Moment hierarchy for the spin-1/2 XY model on the bilayer maple-leaf lattice, J = (1, 1, 1, 1)

Spins 1/2 with Pauli matrices X, Y, Z sit on the infinite bilayer maple-leaf lattice. Its 2D cell has twelve sites (A1 to A12), and A10(0,−1) is A10 shifted by (0,−1) cells. Each cell's 36 bonds form four symmetry classes:
class 1, J₁ = 1: A1–A2, A1–A4, A2–A4, A3–A5, A3–A10, A5–A10, A6–A9, A6–A12, A7–A8, A7–A11, A8–A11, A9–A12 (in a layer, making triangles)
class 2, J₂ = 1: A1–A10(0,−1), A2–A5(1,0), A3–A4, A6–A11, A7–A9(−1,0), A8–A12(0,1) (in a layer, making dimers)
class 3, J₃ = 1: A1–A3(0,−1), A1–A5(1,0), A2–A3, A2–A10(1,0), A4–A5, A4–A10(0,−1), A6–A7, A6–A8(0,−1), A7–A12(−1,0), A8–A9(−1,0), A9–A11, A11–A12(0,1) (in a layer, making hexagons)
class 4, J₄ = 1: A1–A12, A2–A9, A3–A11, A4–A6, A5–A7, A8–A10 (rungs, making dimers)
H = Σ J (XᵢXⱼ + YᵢYⱼ) counts each bond once. Bound the ground-state energy per site, e.

Bounds and proved ranges are rounded outwards (lower ends down, upper ends up). Gaps and percentages come from the printed numbers.

Let t₁, t₂, t₃, t₄ be the means of ⟨XX + YY⟩ over each class. Then e = t₁ + 0.5 t₂ + t₃ + 0.5 t₄. Averaged over spin rotations about z, a bond has ⟨XX⟩ = ⟨YY⟩ = t/2. Squares give a first bound. Products are symmetrized, so that anticommuting strings cancel, and a string outside H is bounded by ±1.
Call A1 site 0 and A2, A4, A10(0,−1), A3(0,−1), A5(1,0), A12 sites 1 to 6, with T₁ = X₀X₁+X₀X₂+Y₀Y₁+Y₀Y₂, T₂ = X₀X₃+Y₀Y₃, T₃ = X₀X₄+X₀X₅+Y₀Y₄+Y₀Y₅ and T₄ = X₀X₆+Y₀Y₆. For V = 7.19 + 0.89 T₁ + 0.88 T₂ + 0.95 T₃ + T₄,
  0 ≤ V² = 51.6961 + 12.7982 T₁ + 12.6544 T₂ + 13.661 T₃ + 14.38 T₄ + 0.7921 T₁² + 1.5664 T₁T₂ + 1.691 T₁T₃ + 1.78 T₁T₄ + 0.7744 T₂² + 1.672 T₂T₃ + 1.76 T₂T₄ + 0.9025 T₃² + 1.9 T₃T₄ + T₄².
On average T₁ = 2t₁, T₂ = t₂, T₃ = 2t₃, T₄ = t₄, T₁² ≤ 8 + 2t₁, T₁T₂ ≤ 2 + t₃, T₁T₃ ≤ 6 + t₂, T₁T₄ ≤ 4, T₂² ≤ 4, T₂T₃ ≤ 2 + t₁, T₂T₄ ≤ 2, T₃² ≤ 12, T₃T₄ ≤ 4 and T₄² ≤ 4, so 28.8526 t₁ + 14.3454 t₂ + 28.8884 t₃ + 14.38 t₄ ≥ −110.8233.
Multiplying by 0.03462 gives e ≥ −3.83671 + R, with the remainder R = 0.00113 t₁ + 0.00337 t₂ − 0.00012 t₃ + 0.00217 t₄ (rounded away from zero). Since t₁ ≥ −2, t₂ ≥ −2, t₃ ≤ 2 and t₄ ≥ −2, R ≥ −0.01358. So e ≥ −3.8503.

Any state bounds e from above. These repeat a unit along the given cell vectors, perhaps with commuting or disjoint gates on top, so that interval arithmetic can evaluate them on the infinite lattice.
optimized unit | repeated by | e ≤
24 unentangled spins | (1,2) (1,0) | −1.7206
24 spins with 72 commuting gates exp(−iθSᶻSᶻ), one a bond, in local axes | (1,2) (1,0) | −1.8987
one 16-site and one 8-site cluster | (1,2) (1,0) | −1.8730
one 16-site and one 8-site cluster joined by five 4-site gates | (1,2) (1,0) | −1.9198

The matrix ⟨P†Q⟩ over any list of operators is positive semidefinite in every state. A ground state averaged over symmetries keeps its energy, so entries can be equated under translations and 12 point operations, and many vanish or coincide by spin symmetries and time reversal. Optimizing over the remaining entries, or moments, is a semidefinite program, whose dual certificate is verified in interval arithmetic. The list is centred on A1, with 1 included, and reach is the sum of an operator's sites' distances from the centre, in bonds. For example, with A1, A2, A10(0,−1), A3(0,−1) as sites 0 to 3, the matrix's real part includes
P \ Q | X₀ | X₁ | X₂ | iZ₀Y₂ | iZ₀Y₃
X₀ | 1 | (1/2)t₁ | (1/2)t₂ | (1/2)t₂ | (1/2)t₃
X₁ | (1/2)t₁ | 1 | ⟨X₁X₂⟩ | 0 | 0
X₂ | (1/2)t₂ | ⟨X₁X₂⟩ | 1 | −⟨Z₀Z₂⟩ | 0
iZ₀Y₂ | (1/2)t₂ | 0 | −⟨Z₀Z₂⟩ | 1 | (1/2)t₁
iZ₀Y₃ | (1/2)t₃ | 0 | 0 | (1/2)t₁ | 1

rung | operators added (how many) | moments | e ≥ | relative gap to −1.9198 | uncertified t₁, t₂, t₃, t₄ | seconds
1 | X, Y, Z to reach 1 (21); H's own bond strings to reach 1 (12) | 24 | −2.7052 | 41% | −0.76, −0.38, −1.07, −1.37 | <0.1
2 | X, Y, Z to reach 5 (366); H's own bond strings to reach 4 (84) | 1005 | −2.5567 | 33% | −0.65, 0.09, −1.27, −1.36 | 1
3 | other Pauli strings on bonds to reach 2 (70) | 1288 | −2.2055 | 15% | −0.55, −0.07, −1.00, −1.24 | 2
4 | X, Y, Z to reach 7 (711); H's own bond strings to reach 5 (168); other Pauli strings on bonds to reach 4 (294) | 4274 | −2.1987 | 15% | −0.55, −0.07, −0.99, −1.23 | 40

Starting from rung 3's −2.2055, each group of operators is either dropped or extended by one shell, and the extensions' gains were used to choose rung 4:
operators | e ≥ if dropped | next reach (how many) | moments | e ≥ if extended
X, Y, Z | −2.3964 | 6 (525) | 1534 | −2.2017
H's own bond strings | −2.2219 | 5 (168) | 2035 | −2.2055
other Pauli strings on bonds | −2.5567 | 3 (224) | 2397 | −2.2018
Dropping other Pauli strings on bonds costs most, 0.3512 or 123% of that rung's gap.

Rung 4 raises the −3.8503 worked out above to −2.1987, with a separate certificate that isn't printed. So −2.1987 ≤ e ≤ −1.9198, which is 0.1992 to 0.4781 below the unentangled state's −1.7206. Diagonalizing 12 sites with periods (1,0) (0,1) gives an uncertified −1.5559, which the upper bound rules out for the infinite lattice. Minimizing and maximizing a mean under rung 3 and e ≤ −1.9198 bounds it too.
symmetry-averaged mean | rung 4, uncertified | best trial state | proved range
t₁ | −0.552 | −0.439 | −0.667 to 0.097
t₂ | −0.069 | 0.080 | −1.074 to 0.698
t₃ | −0.995 | −0.915 | not run
t₄ | −1.234 | −1.212 | −1.711 to −0.390
XX on A1–A6 (2 steps) | 0.243 | not run | −0.101 to 0.429
XX on A1–A7(1,0) (2 steps) | 0.430 | not run | −0.010 to 0.687
XX on A1–A10(1,−1) (3 steps) | −0.362 | not run | −0.744 to 0.663
XX on A1–A11 (3 steps) | −0.349 | not run | not run
XX on A1–A8(1,−1) (4 steps) | 0.360 | not run | not run

At other values of J₄, rung 3 and a state with commuting gates, its repeating unit and angles chosen afresh for each row, give these bounds, beside the rung's uncertified means:
J₄ | e ≥ | e ≤ | relative gap | t₁ | t₂ | t₃ | t₄ | XX on A1–A6
0.25 | −1.8048 | −1.5263 | 18% | −0.57 | −0.01 | −1.13 | −0.82 | 0.20
0.5 | −1.9206 | −1.6403 | 17% | −0.57 | −0.01 | −1.10 | −1.01 | 0.23
0.75 | −2.0561 | −1.7646 | 17% | −0.56 | −0.03 | −1.05 | −1.15 | 0.24
1.25 | −2.3644 | −2.0418 | 16% | −0.55 | −0.10 | −0.95 | −1.30 | 0.25
1.5 | −2.5298 | −2.1935 | 15% | −0.54 | −0.14 | −0.91 | −1.34 | 0.25
2 | −2.8745 | −2.5203 | 14% | −0.52 | −0.18 | −0.84 | −1.42 | 0.24